Raising a 2-RDM bound without knowing the answer: 8 electrons in 8 orbitals of CrO(NO)⁻ with its Cr–O2 bond stretched to 4.20 Å

CrO(NO)⁻, linear at the metal, with its Cr–O2 bond stretched from 1.63 to 4.20 Å. It lies along z. We keep 8 electrons in 8 atom-centred combinations of ROHF/def2-SVP orbitals of the quintet, and freeze the other 40. They are 1 = s(Cr), 2 = px(O2), 3 = d(Cr), 4 = dxz(Cr), 5 = dxy(Cr), 6 = d′(Cr), 7 = dyz(Cr), 8 = p(O2→Cr).

H = Σ h_pq E_pq + ½ Σ (pq|rs)(E_pq E_rs − δ_qr E_ps), where E_pq = a_p†a_q + b_p†b_q, and a and b annihilate up and down electrons. Our bounds are for this finite model, defined by these rounded integrals, with h_pq = h_qp, (pq|rs) = (qp|rs) = (rs|pq) and all others zero. All energies are in millihartree.
h11 = −1696, h22 = −2035, h33 = −3217, h44 = −3170, h55 = −3245, h66 = −3147, h77 = −2961, h88 = −2041, h13 = 68, h16 = 105, h18 = 22, h24 = −1, h36 = 53, h38 = 10, h68 = 24
(11|11) = 229, (11|22) = 139, (11|33) = 290, (11|44) = 285, (11|55) = 291, (11|66) = 288, (11|77) = 278, (11|88) = 145, (22|22) = 793, (22|33) = 125, (22|44) = 124, (22|55) = 124, (22|66) = 127, (22|77) = 122, (22|88) = 696, (33|33) = 785, (33|44) = 697, (33|55) = 748, (33|66) = 699, (33|77) = 681, (33|88) = 133, (44|44) = 742, (44|55) = 709, (44|66) = 711, (44|77) = 649, (44|88) = 132, (55|55) = 796, (55|66) = 711, (55|77) = 669, (55|88) = 132, (66|66) = 744, (66|77) = 648, (66|88) = 135, (77|77) = 669, (77|88) = 130, (88|88) = 753
(13|13) = 7, (14|14) = 5, (15|15) = 5, (16|16) = 10, (17|17) = 6, (18|18) = 2, (28|28) = 38, (34|34) = 34, (35|35) = 21, (36|36) = 35, (37|37) = 19, (45|45) = 29, (46|46) = 16, (47|47) = 25, (56|56) = 30, (57|57) = 27, (67|67) = 26
(11|13) = −1, (11|16) = −1, (11|36) = −1, (11|68) = −1, (22|13) = 5, (22|16) = 9, (22|18) = −25, (22|36) = 2, (22|38) = −1, (22|68) = −3, (33|13) = −21, (33|16) = −26, (33|18) = −3, (33|36) = −11, (33|38) = −5, (33|68) = −9, (44|13) = −16, (44|16) = −28, (44|18) = −2, (44|36) = −10, (44|38) = −5, (44|68) = −9, (55|13) = −19, (55|16) = −28, (55|18) = −3, (55|36) = −27, (55|38) = −5, (55|68) = −9, (66|13) = −15, (66|16) = −28, (66|18) = −2, (66|36) = −11, (66|38) = −5, (66|68) = −10, (77|13) = −19, (77|16) = −24, (77|18) = −2, (77|36) = 5, (77|38) = −5, (77|68) = −9, (88|13) = 5, (88|16) = 9, (88|18) = −27, (88|36) = 2, (88|38) = −1, (88|68) = −4
(12|28) = −2, (13|16) = 2, (13|18) = 1, (13|36) = −1, (13|68) = 1, (14|46) = −1, (14|57) = 1, (15|35) = −2, (15|47) = 2, (15|56) = −3, (16|18) = 1, (16|36) = 1, (16|38) = 1, (17|37) = −1, (17|45) = 1, (17|67) = 1, (18|36) = 1, (34|46) = −1, (34|48) = −1, (34|57) = 14, (35|47) = −7, (35|56) = 7, (36|38) = −1, (36|68) = −1, (37|45) = −7, (37|67) = −6, (45|67) = 12, (45|78) = −1, (46|57) = −1, (47|56) = −12, (67|78) = −1

We want a good lower bound on the energy E of the lowest quintet, and will compare with a trial state only at the end. The variational 2-RDM (two-electron reduced density matrix) lower bound, or bootstrap, is a semidefinite program. Its unknowns are the one- and two-body moments (expectation values), and it minimizes ⟨H⟩ under conditions that the true state meets. The moments that it finds, the minimizer, need not be those of any state. They can be taken real, and averaged over spin rotations and the changes of orbitals' signs that leave H unchanged. For an open shell, averaging over rotations makes the program smaller but the bound weaker. We start with the sum rules ⟨N⟩ = 8, ⟨E_pq N⟩ = 8⟨E_pq⟩ and ⟨S²⟩ = 6, and with ⟨O†O⟩ ≥ 0 for every O that removes two electrons (the P condition), adds two (Q) or moves one (G). At each step we try further conditions, going on to larger ones, up to a limit, if none gains much. We shortlist them by their results, and from that list keep the cheapest that gains at least nine tenths as much as the best.

For orbital 1, say, α1 = a1†a1, β1 = b1†b1, α1′ = 1 − α1, n1 = E11, m1 = 2 − n1, q1 = n1 − 1, S1 is its spin, and s1 and d1 project on single and double occupation. Numbers are computed in floating point unless they are called proved. Proved bounds are rounded outwards. Unproved energies and gains can be off by 1 in their last digit, as we round them so that they add up. Working uses the printed numbers, an expectation value given without working uses the unrounded moments, and a 0 may be a small number rounded.

Step 1. P, Q and G give −11402.378. We show a few of the moments, rounded, in units of 10⁻⁴.
moment | meaning | minimizer
m1 | holes in s(Cr) | 3276
n7 | electrons in dyz(Cr) | 2028
q8 | excess electrons in p(O2→Cr) | 1724
m1n7 | holes in s(Cr) times electrons in dyz(Cr) | 1990
m1q2 | holes in s(Cr) times excess electrons in px(O2) | 1282
q6q8 | excess electrons in d′(Cr) times excess electrons in p(O2→Cr) | −1041
S6·S8 | spin correlation of d′(Cr) and p(O2→Cr) | −3193
S4·S5 | spin correlation of dxz(Cr) and dxy(Cr) | 2467
S3·S4 | spin correlation of d(Cr) and dxz(Cr) | 2389
E81 | an electron from s(Cr) to p(O2→Cr) | 2685
E61 | an electron from s(Cr) to d′(Cr) | −2303
E61E83 | electrons from s(Cr) to d′(Cr) and from d(Cr) to p(O2→Cr) | −1824

Erdahl's T1 condition is ⟨O†O + OO†⟩ ≥ 0 for any sum O of products of three annihilators. The three-body terms cancel. T2 is like T1, but for products of a creator followed by two annihilators. The negative eigenvalues of the whole T1 matrix, over spin orbitals, add up to −19346 in those units, with most weight on products of the orbitals 468 (4%), 268 (4%), 668 (4%) and 568 (4%). Those of T2 add up to −69451, led by 3†68 (2%), 6†68 (2%), 8†17 (1%) and 2†68 (1%).

To find the numbered tests, we scan thousands of simple inequalities at the minimizer, and pick a few that it breaks, favouring short ones with a large estimated gain.

(1) X = q2 + q8, the electrons in px(O2) and p(O2→Cr) less 2, takes integer values, so X² ≥ X.
⟨X⟩ = ⟨q2 + q8⟩ = 1364 + 1724 = 3088
⟨X²⟩ = ⟨2 − s2 − s8 + 2 q2q8⟩ = 20000 − 8636 − 8267 + 2(−742) = 1613
⟨½X(X − 1)⟩ = ½(1613) − ½(3088) = −737.5, which is impossible.

(2) Let F be the part of H on px(O2) and d′(Cr), with the mean field of electrons outside (2 in orbital 1, 1 in orbital 3, 1 in orbital 4, 1 in orbital 5, 1 in orbital 8), which makes h22 = −707, h66 = −365.5 and h26 = 0.
Diagonalizing it for each number of electrons and spin that can occur there, and rounding down to eighths, shows that F is at least: (0, 0) 0, (1, ½) −707, (2, 0) −945.5, (2, 1) −945.5, (3, ½) −732.5, (4, 0) −100.
With X = n2 + n6 − 2, it follows that F ≥ L = −945.5 − 18 X + 220 X². This is a subsystem constraint.
As plain numbers, the minimizer has ⟨F⟩ = −868.87, ⟨X⟩ = −0.0014 and ⟨X²⟩ = 0.434, so ⟨F − L⟩ = −868.87 + 945.5 + 18(−0.0014) − 220(0.434) ≈ −18.88, which is impossible.

Braces limit O to some orbitals. Three sets in braces give the orbitals for each of O's three factors. Doublet or quartet limits O to that spin. We can ask that a few orbitals have a positive reduced density matrix, with only the electron numbers and spins that the other orbitals can complete. Its higher moments are new unknowns, shared with any other condition on those orbitals.
A condition's cost is its number of Lagrange multipliers: one for an equation or inequality, and r(r + 1)/2 for each spin block with r rows, which makes 6304 for P, Q and G. Its least eigenvalue is that of its matrix at the current minimizer, in the moments' units, with a row for each distinct product of operators. Its gain is the rise in the bound when we add it and solve again. A density matrix has a row for each allowed state. Higher moments are chosen to make the least eigenvalue as large as possible, even where kept conditions share them.
To search for good orbitals for a type of condition, we estimate the gains of many choices, solve with up to three of the most promising, and list the best. Other candidates may just take the orbitals of a numbered test. In all we solve with 13 conditions, and list 8.
condition | cost | least eigenvalue | gain
density matrix of {2,6} | 15 | −83 | 0.111
density matrix of {2,8} | 15 | −92 | 12.652
(1) for every choice of orbitals | 28 | – | 12.652
quartet T2 on {1,3,6,8} | 300 | −309 | 0.233
T1 on {1,6}{1,4,8}{3,6,7} | 543 | −399 | 1.021
quartet T1 on {1,3,4,5,6,7,8} | 630 | −58 | 0.007
T2 on {1,4,6,8}†{3,6,8}{3,6,8} | 744 | −395 | 0.515
density matrix of {1,2,5,8} | 813 | −10 | 12.967
We keep the density matrix of {2,8}, and the bound rises to −11389.726.

Step 2. The unit is now 10⁻³. From here on we mostly pick moments that have changed a lot, or that a test below depends on.
moment | meaning | last minimizer | minimizer
s3 | d(Cr) singly occupied | 961 | 983
S1·S8 | spin correlation of s(Cr) and p(O2→Cr) | −133 | −7
S2·S3 | spin correlation of px(O2) and d(Cr) | 72 | −40
E81 | an electron from s(Cr) to p(O2→Cr) | 269 | 303
E83E68 | electrons from d(Cr) to p(O2→Cr) and from p(O2→Cr) to d′(Cr) | 301 | 477

The negative eigenvalues of T1 add up to −1791, led by 256 (9%), 258 (8%), 568 (7%) and 468 (6%). Those of T2 add up to −7734, led by 6†68 (3%), 3†68 (3%), 6†38 (3%) and 6†25 (2%).

(3) This tests the amplitude for moving an electron from d(Cr) to d′(Cr) with the T2 operators u = b6†a3b3, v = b6†b3a6 and w = b8†b3a8, writing (u,v) for ⟨u†v + vu†⟩.
(u,u) = ⟨α3β3β6′ + α3′β3′β6⟩ = ⟨β6 + α3β3 − α3β6 − β3β6⟩ = 484 + 5 − 161 − 318 = 10
(v,v) = ⟨β3α6β6′ + β3′α6′β6⟩ = ⟨β6 + β3α6 − β3β6 − α6β6⟩ = 484 + 161 − 318 − 5 = 322
(w,w) = ⟨β3α8β8′ + β3′α8′β8⟩ = ⟨β8 + β3α8 − β3β8 − α8β8⟩ = 555 + 362 − 186 − 112 = 619
(u,v) = ⟨−a6†a3β3 + a6†a3β6⟩ = −2 + 1 = −1
(u,w) = ⟨a8†b6†b8a3⟩ = 155
(v,w) = ⟨−a6†b8†b6a8⟩ = −296
For O = 4u − v − w, (O,O) = 16(10) + 322 + 619 − 8(−1) − 8(155) + 2(−296) = −723, which is impossible.

T2′ extends T2 by letting each of its two squares add its own single annihilators, on any of the same orbitals, to O.
We solve with 25 conditions, and list 12. From a long list like this one we also drop some at random, but never the best of all.
condition | cost | least eigenvalue | gain
(3) alone | 1 | – | 0.416
T2 on {6,8}†{3}{3,6,8} | 65 | −75 | 0.709
density matrix of {3,6,8} | 103 | −12 | 0.926
quartet T1 on {1,2,3,4,5,6} | 210 | 164 | 0.000
density matrix of {1,2,5,8} | 813 | −2.5 | 0.315
T1 on {1,8}{2,3,6}{3,4,5,6} | 991 | −103 | 1.919
quartet T1 | 1596 | 3.0 | 0.000
density matrices of {1,3,6,8} and {3,5,6,8} | 1626 | −3.8 | 2.171
T1 on {1,2,3,4,6,8} | 2695 | −111 | 2.259
T2′ on {1,3,5,6,8}†{3,5,6}{3,6,8} | 3705 | −167 | 1.537
T1 on {1,2,6,8}{1,3,6,8}{2,3,4,5,6} | 4035 | −111 | 2.725
T1 on {1,2,3,4,5,6,8} | 6958 | −111 | 2.865
The last addition has cut the gain of the density matrix of {1,2,5,8} from 12.967 to 0.315. We keep T1 on {1,2,6,8}{1,3,6,8}{2,3,4,5,6}, and the bound rises to −11387.001.

Step 3. The unit is now 10⁻⁵.
moment | meaning | last minimizer | minimizer
m1q2 | holes in s(Cr) times excess electrons in px(O2) | 249 | 637
q3n7 | excess electrons in d(Cr) times electrons in dyz(Cr) | −1696 | −2354
S2·S5 | spin correlation of px(O2) and dxy(Cr) | 18017 | −5631
S6·S8 | spin correlation of d′(Cr) and p(O2→Cr) | −44472 | −19691
E63 | an electron from d(Cr) to d′(Cr) | −1480 | −1451

The negative eigenvalues of T1 add up to −18353, led by 446 (7%), 448 (5%), 668 (5%) and 338 (4%). Those of T2 add up to −67196, led by 8†44 (3%), 4†38 (2%), 3†46 (2%) and 8†45 (2%).

(4) X = α2 + β2 + α8 − α1′ − 1 takes integer values, so X(X − 1) ≥ 0.
⟨½X(X − 1)⟩ = ⟨1 + 2 α1′ − α2 − β2 − α8 − α1′α2 − α1′β2 − α1′α8 + α2β2 + α2α8 + β2α8⟩ = 100000 + 2(6079) − 50186 − 50186 − 55191 − 2759 − 3638 − 6006 + 373 + 35071 + 20268 = −96, which is impossible.

(5) X = q3 + q5 + n7, the electrons in d(Cr), dxy(Cr) and dyz(Cr) less 2, takes integer values, so X² ≥ X.
⟨X⟩ = ⟨q3 + q5 + n7⟩ = −1180 + (−216) + 6152 = 4756
⟨X²⟩ = ⟨2 + n7 − s3 − s5 + 2 d7 + 2 q3q5 + 2 q3n7 + 2 q5n7⟩ = 200000 + 6152 − 98125 − 99686 + 2(347) + 2(−20) + 2(−2354) + 2(−337) = 3613
⟨½X(X − 1)⟩ = ½(3613) − ½(4756) = −571.5, which is impossible.

We solve with 14 conditions, and list 12.
condition | cost | least eigenvalue | gain
(5) alone | 1 | – | 0.044
(4) alone | 1 | – | 0.068
density matrix of {3,5,7} | 103 | −18 | 0.046
density matrices of all pairs | 420 | −60 | 0.050
density matrix of {3,4,5,7} | 813 | −13 | 0.282
quartet T1 | 1596 | 780 | 0.000
density matrices of {3,4,5,7} and {4,5,6,8} | 1626 | −30 | 0.340
T1 on {3,4,5,6}{3,4,5,6}{1,4,5,6,7,8} | 2599 | −1266 | 0.204
T1 on {1,2,3,4,5,6,8} | 6958 | −1370 | 0.140
all of T1 | 15792 | −1388 | 0.381
T2 on {1,3,4,5,6,7,8}†{1,4,5}{3,4,5,6,8} | 20223 | −1482 | 0.314
T2 on {1,3,5,6,7,8}†{3,4,5,6,7}{1,3,4,6,7,8} | 42240 | −1057 | 0.530
We keep T2 on {1,3,5,6,7,8}†{3,4,5,6,7}{1,3,4,6,7,8}, and the bound rises to −11386.471.

We stop here, as the conditions' gains have become small next to their total so far.

How much is still missing? The bound has risen by 15.907, while the sum of T2's negative eigenvalues, in units of 10⁻³, has gone from −6945 to −136. But that sum can't see what T2 itself misses, so a small one doesn't mean a small gap. To know, we need an upper bound.
A configuration lists the number of electrons in each orbital. The upper bound comes from a trial state, here the lowest quintet eigenvector, at −11385.206. Its main configurations, with their weights rounded down, are 21111101 90.6%, 11111102 8.4%, 21111002 0.41%, 11111201 0.18%, 21011102 0.11%, 11211101 0.06%. So the gap was 17.172 and is now 1.265, with 93% of it closed.

These three additions cost 46290. Leaving out each addition in turn would lose 12.043, 0.746 and 0.530. For comparison, P, Q and G would leave 13.951 with all of T1 at a cost of 15792, or 10.236 with all of T2′ at a cost of 164856.

For the member of the multiplet with Sz = S, which S₊ annihilates, instead of the average over rotations, P, Q and G alone would cost 18200 and leave an energy gap of 10.925.

For the conditions that we kept, the Lagrange multipliers write H as a constant plus terms with nonnegative expectation values (a sum-of-squares certificate, too long to print). Rounding them and the trial state, checking in exact arithmetic and rounding the result outwards proves −11386.472 ≤ E ≤ −11385.206.
Evaluating the certificate in the trial state shows where the remaining gap is, rounded so as to add up: 0.165 in P, 0.150 in Q, 0.328 in G, 0.162 in the density matrix of {2,8}, 0.164 in T1 on {1,2,6,8}{1,3,6,8}{2,3,4,5,6} and 0.296 in T2 on {1,3,5,6,7,8}†{3,4,5,6,7}{1,3,4,6,7,8}.